The order of levels in a quartic-plus-sextic potential in three dimensions

A particle in three dimensions has H = −∇² + V with V = 9r⁶ − 9r⁴ (ħ²/2m = 1). Let E(n, ℓ) be the level with n radial nodes and angular momentum ℓ ≥ 0. Place E(1, 2) among the nodeless levels E(0, ℓ).

Bounds are rounded outwards (lower ones down, upper ones up). Percentages come from the rounded numbers as printed.

Sector ℓ = 2. Writing ψ = r²Yf(r), with Y a spherical harmonic, makes f a radial function in 7 dimensions, with ∇²f = f″ + 6f′/r and weight r⁶. Let ξ = P exp(−∫W dr) have one node. States that vanish at ξ's node form a subspace of codimension one, on which Barta's argument works on each side, so E(1, 2) ≥ inf U with U = Hξ/ξ = V + div W − W² + (2WP′ − ∇²P)/P and div W = W′ + 6W/r. W is chosen to cancel the pole, and primes mean d/dr. Take P = r² − 5/6 and W = 17r³/10 + 167r/60. Then
  2WP′ − ∇²P = 34r⁴/5 + 167r²/15 − 14 = (34r²/5 + 84/5)(r² − 5/6)
  V + div W − W² = 611r⁶/100 − 5539r⁴/300 + 27191r²/3600 + 1169/60
  U = 611r⁶/100 − 5539r⁴/300 + 51671r²/3600 + 2177/60
  U − 145/4 = (611/100)r²(r² − 5539/3666)² + 4947r²/12220 + 1/30 ≥ 0
so E(1, 2) ≥ 145/4 = 36.25.

Take φ = r e^(−3r²) and the orthogonal χ = (r² − 3/4)φ. Matrix elements are taken as (g, Hh) = ∫(g′h′ + Vgh). Averaging over the normalized φ², ⟨rⁿ⁺²⟩/⟨rⁿ⟩ = (n + 9)/12, so ⟨1/r²⟩ = 12/7, ⟨r²⟩ = 3/4, ⟨r⁴⟩ = 11/16, ⟨r⁶⟩ = 143/192, ⟨r⁸⟩ = 715/768 and ⟨r¹⁰⟩ = 12155/9216. Then
  (φ, Hφ) = ⟨9r⁶ − 9r⁴ + 36r² − 12 + 1/r²⟩ = 429/64 − 99/16 + 27 − 12 + 12/7 = 7719/448
  (φ, Hχ) = ⟨9r⁸ − 63r⁶/4 + 171r⁴/4 − 51r² + 12 − 3/(4r²)⟩ = 2145/256 − 3003/256 + 1881/64 − 153/4 + 12 − 9/7 = −1341/896
  (χ, Hχ) = ⟨9r¹⁰ − 45r⁸/2 + 873r⁶/16 − 1521r⁴/16 + 261r²/4 − 45/4 + 9/(16r²)⟩ = 12155/1024 − 10725/512 + 41613/1024 − 16731/256 + 783/16 − 45/4 + 27/28 = 17407/3584
  ‖χ‖² = ⟨r⁴ − 3r²/2 + 9/16⟩ = 11/16 − 9/8 + 9/16 = 1/8
The Ritz values solve (E − 7719/448)(E − 17407/448) = 1798281/100352, so E(0, 2) ≤ 12563/448 − √((173/16)² + 1798281/100352) < 16.44 and E(1, 2) ≤ 12563/448 + √((173/16)² + 1798281/100352) < 39.66.

Sector ℓ = 4, where ψ = r⁴f(r) times a harmonic and the weight is r¹⁰. Take f = φ = r e^(−3r²), so that f′/φ = 1/r − 6r. Averaging over the normalized φ², ⟨rⁿ⁺²⟩/⟨rⁿ⟩ = (n + 13)/12, so ⟨1/r²⟩ = 12/11, ⟨r²⟩ = 13/12, ⟨r⁴⟩ = 65/48 and ⟨r⁶⟩ = 1105/576. Then
  kinetic = ⟨36r² − 12 + 1/r²⟩ = 39 − 12 + 12/11 = 309/11
  potential = ⟨9r⁶ − 9r⁴⟩ = 1105/64 − 195/16 = 325/64
and E(0, 4) ≤ 309/11 + 325/64 = 23351/704 < 33.17.

Sector ℓ = 6, where ψ = r⁶f(r) times a harmonic and the weight is r¹⁴. Here H ≥ inf U with U = V + div W − W² and div W = W′ + 14W/r. For W = 5r,
  div W = 75 and W² = 25r²
  U = 9r⁶ − 9r⁴ − 25r² + 75
  U − 187/4 = 9r⁶ − 9r⁴ − 25r² + 113/4 = (r² − 4/3)²(9r² + 14) + (r² − 11/6)² ≥ 0
so E(0, 6) ≥ 187/4 = 46.75.

So E(0, 4) < E(1, 2) < E(0, 6), with 36.25 ≤ E(1, 2) ≤ 39.66, a width of 15% of its numerical height above E(0, 2). These bounds don't place E(0, 5). Numerically (uncertified), E(1, 2) ≈ 38.644, E(0, 2) ≈ 16.171, E(0, 4) ≈ 32.625, E(0, 5) ≈ 42.319 and E(0, 6) ≈ 52.887.